H at 4 bohr from a hard wall, in a magnetic field of 0.15, m = −1: a short moment bootstrap, with its complete proof

An electron moves at distance r from a nucleus of charge 1 fixed at the origin. A magnetic field of strength 0.15 is parallel to z. In the symmetric gauge, and with spin left out, it adds 0.15²/8 times the squared distance from the axis, and 0.15/2 times the angular momentum about it. A hard wall confines it to z ≥ −4. E is the lowest level with angular momentum −1 about the z axis. In atomic units
  H = −∇²/2 + V, with V = −1/r + 9(r² − z²)/3200 − 3/40.
A large variational calculation gives a computed E, which guides the searches but is not used in the proofs. The task is to bound E from both sides without a basis set, by a proof that can be checked by hand.

The configurations are |z| ≤ r with z ≥ −4. The lowest state is unique and has no nodes beyond those that its symmetry forces, so it is χ times a function of r and z, where χ = x − iy. As ∇²χ = 0, ∇²(χf) = χΔf, where Δf = ∇²f + 2∇χ·∇f/χ. Then
  |∇r|² = 1, |∇z|² = 1, ∇r·∇z = z/r, Δr = 4/r, Δz = 0.

Let ψ be the lowest state, ⟨X⟩ the mean of X with weight |ψ|², and g = ∇ ln(ψ/χ). For any function f, ⟨f(H − E)⟩ = 0, which after integrating by parts reads
  ⟨f|g|²/2 + f(V − E) − Δf/4⟩ = 0.
For any vector field Y, integrating by parts gives
  ⟨Y·g + div Y/2⟩ = 0,
where div includes the weight |χ|², so that div(h∇v) = ∇h·∇v + hΔv. Here Y and ∇f must stay bounded near the charges, have no jumps, and grow at most like a power, so that no boundary term is left. The bootstrap keeps a few of these identities, forgets that they come from a wave function, and allows any probability distribution of the configuration and of g that satisfies them. The bound is the lowest energy of any allowed distribution. An identity that this distribution already satisfies can't improve it alone. One that it violates may not either, if other distributions tie with it. To prove a bound, add the identities with multipliers, so that f and Y become sums. Completing the square in g gives
  ⟨f(V − E) − Δf/4 + div Y/2 − |Y|²/(2f)⟩ ≤ 0, provided that f ≥ 0.
So if the function in these brackets is nowhere negative with E₀ in place of E, then (E − E₀)⟨f⟩ ≥ 0, and E ≥ E₀. “Proved” means that this was verified rigorously for all configurations by Bernstein subdivision. Proved bounds are rounded outwards. Limits are for ε → 0⁺, and a vanishing probability can still add to a mean that is large there. The distributions are rounded, so they meet even the kept identities only to within about 3% of their terms.

Each round scans a list of 18 simple identities for single additions, taking each f with its matching Y. It also looks for groups, by adding all the identities up to some degree and, if they gain, dropping the least useful in turn. It sets aside additions that gain too little, are numerically doubtful, or would bring more than 6 new identities or 9 in all. Of the rest it keeps the one with the largest estimate of ln(old gap/new gap)/(n + 1), even if another has a better bound. Here n is the number of identities added, and the gap is to the computed E. Any other additions shown are picked afterwards, and only if their bounds are worse and don't nearly tie. The tests on the distributions also come afterwards, and play no part in the choice.

Start with (1) and (2):
  (1) f = 1: ⟨|g|²⟩/2 − ⟨1/r⟩ + 9⟨r² − z²⟩/3200 − 3/40 − E = 0.
  (2) Y = ∇r: ⟨∇r·g⟩ + 2⟨1/r⟩ = 0.
With f = 1 and Y = 0.5∇r, E ≥ −0.2 is proved.
The allowed distribution with the lowest energy is about this one (computed), which no wave function has:
  probability 1 at r = 4, z = −4 (at the wall, along −z), with g = −0.5∇r

Round 1. Some of the candidate identities, tested on this distribution with E = −0.2:
  (3) f = z: ⟨z|g|²⟩/2 − ⟨z/r⟩ + 9⟨z(r² − z²)⟩/3200 − 3⟨z⟩/40 − E⟨z⟩ = 0.
    Here the left side is −0.50 + 1.00 + 0 + 0.30 − 0.80 ≈ 0.00.
  (4) Y = z∇z: ⟨z∇z·g⟩ + 1/2 = 0.
    Here the left side is −2.00 + 0.50 ≈ −1.50.
  (5) Y = r∇r: ⟨r∇r·g⟩ + 5/2 = 0.
    Here the left side is −2.00 + 2.50 ≈ 0.50.
  (6) f = r: ⟨r|g|²⟩/2 − ⟨1/r⟩ − 1 + 9⟨r(r² − z²)⟩/3200 − 3⟨r⟩/40 − E⟨r⟩ = 0.
    Here the left side is 0.50 − 0.25 − 1.00 + 0 − 0.30 + 0.80 ≈ −0.25.
  (7) Y = ∇z: ⟨∇z·g⟩ = 0.
    Here the left side is 0.500.
  (8) f = r²: ⟨r²|g|²⟩/2 − 5/2 − ⟨r⟩ + 9⟨r²(r² − z²)⟩/3200 − 3⟨r²⟩/40 − E⟨r²⟩ = 0.
    Here the left side is 2.00 − 2.50 − 4.00 + 0 − 1.20 + 3.20 ≈ −2.50.
  (9) Y = r²∇r: ⟨r²∇r·g⟩ + 3⟨r⟩ = 0.
    Here the left side is −8.0 + 12.0 ≈ 4.0.
  (10) Y = z∇r: ⟨z∇r·g⟩ + 5⟨z/r⟩/2 = 0.
    Here the left side is 2.00 − 2.50 ≈ −0.50.
Adding identities to those kept so far would give (computed):
  (3), (4) and (5): E ≥ −0.160
  (5) and (6): no gain (meaning under about 1% of what is left to gain)
  (7): no gain
  (8) and (9): no gain
  (3) and (10): no gain
Keep (3), (4) and (5). Leaving one of them out would give, for example (computed):
  (3) and (4) alone: E ≥ −0.180
  (3) and (5) alone: E ≥ −0.198
With none left out, the optimum is near f = 1 + 0.0158z and Y = (0.5 + 0.0309r)∇r − 0.0243z∇z.
The search goes on, and adds identities in one more round. A short proof is then sought for each round in turn, from the last back, and this is the latest round that gives one. The best bound proved along the way, by Bernstein subdivision, is E ≥ −0.1531, with f = 1 + 0.0027r² and Y = (0.502 + 0.023r + 0.005r²)∇r + (−0.007z − 0.004rz)∇z.

No short proof is found for E₀ = −0.163 or −0.17, so settle for E₀ = −0.18. Try larger and larger scales for the multipliers, rounding them to whole numbers one at a time and optimizing the rest again. The shortest proof found has f = 30 and Y = (15 + r)∇r − z∇z. Then
  Δf = 0
  div Y = 60/r + 4
  |Y|² = (15 + r)² − 2z²(15 + r)/r + z²
  U = f(V − E₀) − Δf/4 + div Y/2 = 0.084375(r² − z²) + 5.15
No term of f is negative, so it remains to show that 2fU ≥ |Y|². Multiply by D = 160r, which is positive:
  2DU = 1648r + 27r³ − 27rz²
  D|Y|² = 36000r + 4800r² − 4800z² + 160r³ − 160rz²
  N = D(2fU − |Y|²) = 13440r − 4800r² + 4800z² + 650r³ − 650rz²
First put r = v + z, with z ≥ 0 and v ≥ 0. Then
  N = 13440v + 13440z − 4800v² − 9600vz + 650v³ + 1950v²z + 1300vz²
Rounding each coefficient down gives N ≥ 50Q, where
  Q = 260v + 260z − 96v² − 192vz + 13v³ + 38v²z + 26vz² = vQ₁ + 2zQ₂ + 26vz²
  Q₁ = 260 − 96v + 13v²
    Its terms come closest to cancelling near v = 4.5, so try simple squares, including some that are small there, and choose among them by linear programming:
    = 12(4 − v)² + 68 + v²
  Q₂ = 130 − 96v + 19v²
    Its terms come closest to cancelling near v = 2.6, so try simple squares, including some that are small there, and choose among them by linear programming:
    = 2(8 − 3v)² + 2 + v²
For the remaining configurations put r = 4 − 4v + w and z = 4v − 4, with 0 ≤ v ≤ 1 and w ≥ 0. Then
  N = 53760 − 53760v − 4160w − 3200vw + 3000w² + 20800v²w − 7800vw² + 650w³
    = 600w(w − 4v)² + 960(1 − v²)(3 − w)² + 120(1 − v)(304 + 9v²w²) + 40(1 − v)²(216 + 40w + 51w² + 27vw²) + 3840v²w + 50w³
In the final forms, every term is a product of squares and of factors that are nonnegative in the allowed ranges, so N ≥ 0 everywhere, and E ≥ −0.18.

For an upper bound, try ψ = χP exp(−S), with S = α(r + z) and P equal to (4 + z) times a polynomial. With the parameters optimized (computed), a constant polynomial gives −0.0797. Add up to three more terms, one at a time, for as long as each closes at least 5% of the gap to the computed E and leaves the working short.
For the first of them, 11 candidates are tried. The best, and a few of those that do clearly worse, would give:
  r − z: −0.1260
  rz: −0.1113
  r²z: −0.1009
Keep r − z.
The other 10 are tried for the next term, and are listed in the same way:
  rz²: −0.1301
  r²z: −0.1284
  r² − z²: −0.1262
  (r − z)²: −0.1344
Keep (r − z)².
The other nine are tried for the next term, and are listed in the same way:
  r²z: −0.1347
  z²: −0.1372
  rz²: −0.1353
  r²: −0.1361
Keep z².

Take S = 3(r + z)/7 and P = (191 + (r − z)² − 28r + 28z + 2z²)(4 + z). By the variational principle E ≤ ⟨WP² + |∇P|²/2⟩/⟨P²⟩, where ⟨X⟩ is now the mean of X with weight |χ|² exp(−2S). Here
  W = V + ΔS/2 − |∇S|²/2 = −1/(7r) − 507/1960 − 9z/(49r) + 9r²/3200 − 9z²/3200
  P² = 583696 − 171136r + 462984z + 18656r² − 122880rz + 152929z² − 896r³ + 12016r²z − 33832rz² + 28824z³ + 16r⁴ − 512r³z + 2670r²z² − 4764rz³ + 3418z⁴ + 8r⁴z − 88r³z² + 248r²z³ − 376rz⁴ + 240z⁵ + r⁴z² − 4r³z³ + 10r²z⁴ − 12rz⁵ + 9z⁶
  |∇P|²/2 = 104353/2 − 33936z/r − 11804r − 19868z²/r + 34728z + 983r² − 5004rz − 4494z³/r + 9789z² − 36r³ + 248r²z − 872rz² − 484z⁴/r + 1240z³ + r⁴/2 − 4r³z + 21r²z² − 50rz³ − 18z⁵/r + 137z⁴/2
Put r = v + w and z = v − w. The volume element times |χ|² is proportional to vw(v + w), with w from 0 to 4 + v and v from 0 to ∞. Every integrand is then a polynomial times an exponential, and ∫vⁿ exp(−kv) = n!/kⁿ⁺¹.
With the exact means, ⟨P²⟩ ≈ 32197 and ⟨WP² + |∇P|²/2⟩ ≈ −4409.9, which proves E ≤ −0.1369.

Together, −0.18 ≤ E ≤ −0.1369, a window of 0.0431.